The Hartree–Fock weight in HGaO, from energy moments

HGaO is linear, in the order H–Ga–O along z. It has Ga–H = 1.53 Å and Ga–O = 1.65 Å. Ĥ is the Coulomb Hamiltonian of 10 electrons (30 more are frozen) in 9 orbitals: 8σ² 9σ² 10σ² 4π⁴ of Hartree–Fock (RHF) in cc-pVDZ, and the 4 virtual combinations closest to the STO-3G space. Its rounded integrals define a finite-basis problem, not the continuum one. Energies are in mEh, with totals counted from E(RHF) = −1998.599 Eh. The Fock levels are 8σ −1130 (60% on O), 9σ −588 (54% on Ga), 10σ −446 (71% on O), 4π −400 (84% on O), 5π 176 (84% on Ga), 11σ 193 (50% on Ga) and 12σ 719 (62% on Ga). Percentages are uncertified weights of orbitals on atoms and, below, of vectors in excitations i → a of the RHF determinant (only the largest are listed).

ψ is the lowest of 1436 ¹A₁ states (in C₂v), with energy E₀. Bound w = |⟨Φ|ψ⟩|², for the RHF determinant Φ, from its Lanczos coefficients a_k (diagonal) and b_k, which encode its energy moments, and a sharp floor under the second level. Bounds are rounded outwards. Widths are taken from the printed bounds; other table entries, intermediate steps and diagnostics use unrounded values.

As exceptions, (V/D)², the share of the variance and the share of the slack come from the printed numbers.

The second ¹A₁ level (87% 4π → 5π), rounded down, is β = 134. A verified Cholesky factorization of Ĥ − β plus a rank-one term proves that only ψ lies below it (this step needs the whole matrix, and is not timed below). So w is Φ's whole weight below 134. These are the heaviest excitations in ψ, each with the norm V and mean energy D of its part of ĤΦ, and the first-order weight (V/D)² (all uncertified):
excitation | coupling V | energy D | (V/D)² | weight in ψ
4π² → 5π² | 169 | 1119 | 0.023 | 0.027
10σ 4π → 5π 11σ | 163 | 1120 | 0.021 | 0.021
4π → 5π | 0 | – | 0 | 0.014
10σ² → 11σ² | 83 | 940 | 0.0078 | 0.0068
9σ² → 11σ² | 72 | 1037 | 0.0048 | 0.0044

Their V² make up 57% of the variance, b₁² = 342.04². With a₁ = 0, Cantelli's inequality gives w ≥ 134²/(134² + 342.04²) ≈ 0.133. Next, a₂ = 1506.51, so the Ritz values are 753.255 ∓ √(753.255² + 342.04²) = −74.02 and 1580.53. As E₀ is below the first, averaging (Ĥ − 1580.53)² in Φ gives w ≤ (342.04² + 1580.53²)/1654.55² ≈ 0.956 (Gauss). For the other side, the pivots of the Lanczos matrix minus β start from d₁ = −134, with d₂ = 1506.51 − 134 + 342.04²/134 = 2245.6. Closing the chain with a* = β + b₂²/d₂ = 134 + 925.48²/2245.6 = 515.4 makes β an eigenvalue, with the levels −214.1, 134 and 2102 (Gauss–Radau) and the lowest eigenvector (1, −0.6259, 0.7940). No spectrum with these moments has less weight below β (Chebyshev–Markov–Stieltjes), so w ≥ 1/(1 + 0.6259² + 0.7940²) ≈ 0.494.

Repeating this for 10 steps (11 ms to find a_k and b_k), the lowest levels also enclose E₀ (Lehmann, Ritz). The last column uses the uncertified w = 0.8952:
k | a_k | b_k | d_k | a* | E₀ ≥ | E₀ ≤ | w ≥ | w ≤ | width/(1 − w)
1 | 0 | 342 | −134 | −739 | −873.1 | 0 | 0.133 | 1 | 8.3
2 | 1507 | 925 | 2246 | 515 | −214.1 | −74.0 | 0.494 | 0.956 | 4.4
3 | 2937 | 1666 | 2422 | 1280 | −134.6 | −89.1 | 0.708 | 0.931 | 2.1
4 | 4200 | 2302 | 2920 | 1949 | −113.3 | −94.2 | 0.803 | 0.919 | 1.1
5 | 5383 | 2990 | 3434 | 2737 | −106.0 | −96.3 | 0.845 | 0.912 | 0.64
6 | 6487 | 3406 | 3750 | 3227 | −102.8 | −97.5 | 0.866 | 0.907 | 0.39
7 | 7268 | 3663 | 4041 | 3454 | −101.3 | −98.2 | 0.877 | 0.903 | 0.25
8 | 6485 | 2419 | 3032 | 2064 | −100.3 | −98.8 | 0.885 | 0.900 | 0.14
9 | 5360 | 2858 | 3296 | 2611 | −99.81 | −99.03 | 0.8898 | 0.8979 | 0.077
10 | 5678 | 2725 | 3067 | 2556 | −99.57 | −99.16 | 0.8922 | 0.8969 | 0.045

At k = 3, 84% of the slack is in the lower bound, whose spectrum puts 0.25 at 134. The true second level has no weight, and the heaviest excited levels have 0.0089 at 180 (43% 10σ → 11σ), 0.020 at 369 (45% 9σ → 11σ) and 0.0078 at 410 (34% 10σ → 11σ), uncertified. Lowering β to 17 or −53 would leave w ≥ 0.395 or 0.054. Knowing E₀ = −99.32 would give Eckart's w ≥ 134/233.32 ≈ 0.574, and Gordon's w ≤ 1/(1 + (99.32/342.04)²) ≈ 0.923, and then [0.826, 0.908] at k = 2, [0.870, 0.902] at k = 3 and [0.884, 0.899] at k = 4.

Varying Ga–H, with new orbitals each time:
Ga–H | b₁ | a₂ | b₂ | β | w ≥ (Cantelli) | w at k = 2 | w later | heaviest excitation
1.30 Å | 345 | 1575 | 936 | 134 | 0.131 | [0.501, 0.959] | [0.8998, 0.9025] at k = 11 | 3.0% 4π² → 5π²
1.53 Å | 342 | 1507 | 925 | 134 | 0.133 | [0.494, 0.956] | [0.8922, 0.8969] at k = 10 | 2.7% 4π² → 5π²
2.10 Å | 344 | 1391 | 948 | 110 | 0.092 | [0.403, 0.949] | [0.8556, 0.8589] at k = 11 | 3.2% 10σ² → 11σ²
2.40 Å | 346 | 1350 | 967 | 69 | 0.038 | [0.277, 0.945] | [0.8196, 0.8227] at k = 12 | 6.8% 10σ² → 11σ²

So w falls at each step from 1.30 Å to 2.40 Å.